TM gap above band 6 of a hexagonal photonic crystal of round rods, with plane group p6

Light in the plane of an infinite crystal obeys −∇²E = (2πν)² εE, for the field perpendicular to the plane, where ν is 1 over the vacuum wavelength. The cell is spanned by two unit vectors 120° apart. With centres in fractional coordinates, ε = 6 in discs of radius 0.09 centred at (0.15, 0.65), (0.35, 1/2), (1/2, 0.15), (1/2, 0.85), (0.65, 1/2) and (0.85, 0.35); and ε = 1 elsewhere. Bound max ν₆(k) and min ν₇(k) over the Brillouin zone.

Bounds, including that on |k|, are rounded outwards (lower ones down, upper ones up). So are the percentages that bound gap/midgap, which come from the printed bounds on ν.

Wave vectors are listed in the reciprocal basis, so exp(2πi G·r) is periodic for integers G = (h, j), and |G|² = (4/3)[h² + hj + j²]. The discs fill f = 6×π×0.09²/(√3/2) ≈ 0.1763 of the cell. So ε has mean 1.882 and Fourier coefficients 5 × f F S, where F = 2J₁(x)/x at x = 2π|G| × radius, and S is the mean of exp(−2πi G·r) over the centres. These are the first few, with each entry calculated from unrounded values:

G | G² | x | F | S | coefficient
(1, 0) | 4/3 | 0.65 | 0.948 | −0.333 | −0.278
(1, 1) | 4 | 1.13 | 0.848 | 0.103 | 0.077
(2, 0) | 16/3 | 1.31 | 0.801 | 0.127 | 0.090
(1, 2) | 28/3 | 1.73 | 0.671 | −0.410 | −0.242
(2, 1) | 28/3 | 1.73 | 0.671 | 0.616 | 0.364
(3, 0) | 12 | 1.96 | 0.591 | −0.333 | −0.174
(2, 2) | 16 | 2.26 | 0.483 | −0.476 | −0.203

Write [g] for a function's matrix in the kept plane waves. Ritz's method, with [ε], gives upper bounds. By Cauchy–Schwarz, multiplication by a positive g is at least the operator that is [1/g]⁻¹ on those waves and 0 on the rest. Apply that to g = c − ε, with a constant c > 6. The omitted waves then decouple and see ε = c. So replacing [ε] by c − [1/g]⁻¹ gives lower bounds, so long as each omitted wave has |k + G|² ≥ cν².

Symmetry and time reversal leave 1/6 of the zone, a triangle with corners Γ = (0, 0), K′ = (2/3, −1/3) and K = (1/3, 1/3). There |k| ≤ 0.667, so c = (least omitted |G| − 0.667)²/1.13², rounded down, serves up to ν = 1.13. Where a coarse search puts the edges:

waves | next G² | c | ν₆ at (1/3, 1/12) | ν₇ at Γ | time
13 | 16/3 | 2.11 | ≤ 1.017, no lower bound | ≤ 1.000, no lower bound | 4 ms
43 | 52/3 | 9.57 | [0.851, 0.921] | [0.952, 0.991] | 11 ms
121 | 48 | 30.7 | [0.9007, 0.9068] | [0.9802, 0.9826] | 35 ms
349 | 388/3 | 89.7 | [0.9049, 0.9061] | [0.98178, 0.98225] | 0.3 s

With 349 waves, the symmetry points and corners have:

k | vacuum ν² | ν₆ | ν₇
Γ | 0, 4/3 (×6) | [0.852, 0.854] | [0.981, 0.983]
M = (1/2, 0) | 1/3 (×2), 1 (×2), 7/3 (×4) | [0.902, 0.904] | [1.060, 1.061]
K′ | 4/9 (×3), 16/9 (×3), 28/9 (×6) | [0.880, 0.882] | [1.056, 1.058]

The quadratic form is convex in k. So on a triangle, the top Ritz value in the centre's six lowest states is greatest at a corner, and bounds ν₆ from above. Five triangles give ν₆ ≤ 0.9365:

corners | its ν there
Γ, (1/3, −1/6), (1/6, 1/6) | 0.8860, 0.9200, 0.9206
(1/6, 1/6), (1/3, −1/6), (1/3, 1/12) | 0.9093, 0.9200, 0.9152
(1/6, 1/6), (1/3, 1/12), K | 0.9141, 0.9129, 0.9116
(1/3, −1/6), (1/2, 0), K | 0.9271, 0.9155, 0.9365
(1/3, −1/6), K′, (1/2, 0) | 0.9229, 0.9069, 0.9332

For ν₇, take the lower-bound form, replace it by its tangent in k at the centre, and add a large penalty, of rank six, on its own six lowest states there. The least eigenvalue is then at most ν₇², and concave in k, so it's least at a corner. Five triangles give ν₇ ≥ 0.9543:

corners | its ν there
Γ, (1/6, −1/12), (1/6, 1/6) | 0.9543, 0.9945, 1.0208
(1/6, −1/12), (1/3, −1/6), (1/6, 1/6) | 1.0002, 1.0334, 1.0136
(1/6, 1/6), (1/3, −1/6), K | 1.0411, 0.9791, 0.9991
(1/3, −1/6), (1/2, 0), K | 0.9835, 1.0559, 0.9982
(1/3, −1/6), K′, (1/2, 0) | 1.0289, 1.0376, 1.0343

Now bisect the worst cell repeatedly, each half keeping its parent's bound if that is better.

triangles | max ν₆ ≤ | min ν₇ ≥ | gap/midgap ≥ | time
1 + 1 | 0.9963 | 0.8852 | not proved | 0.1 s
5 + 5 | 0.9365 | 0.9543 | 1.8% | 0.6 s
20 + 20 | 0.9151 | 0.9817 | 7.0% | 2.5 s
80 + 20 | 0.9081 | 0.9817 | 7.7% | 4.8 s
240 + 20 | 0.9076 | 0.9817 | 7.8% | 10 s

So 0.9076 < ν < 0.9817 has no TM mode. Conversely ν₆ ≥ 0.9063 at (7/24, 1/6) and ν₇ ≤ 0.98225 at Γ, which encloses both edges and limits the ratio to 8.1%. Before rounding, the cutoff's uncertainty in those two levels makes up 94% of the enclosures' combined width. Those two Ritz states hold 85% and 23% of their electric energy where ε = 6.

TE modes fill this gap: band 4 runs from below 0.879 at M = (1/2, 0) to above 1.099 at K′.

With 151 waves and other sizes:

radius | max ν₆ | min ν₇
0.075 | [0.974, 0.989] | [1.006, 1.010]
0.085 | [0.921, 0.934] | [0.987, 0.992]
0.095 | [0.877, 0.889] | [0.970, 0.974]
0.105 | [0.840, 0.851] | [0.951, 0.955]

Raising ε anywhere lowers every frequency, so 0.934 < ν < 0.97 stays free of TM modes even if each radius errs independently by up to 0.005.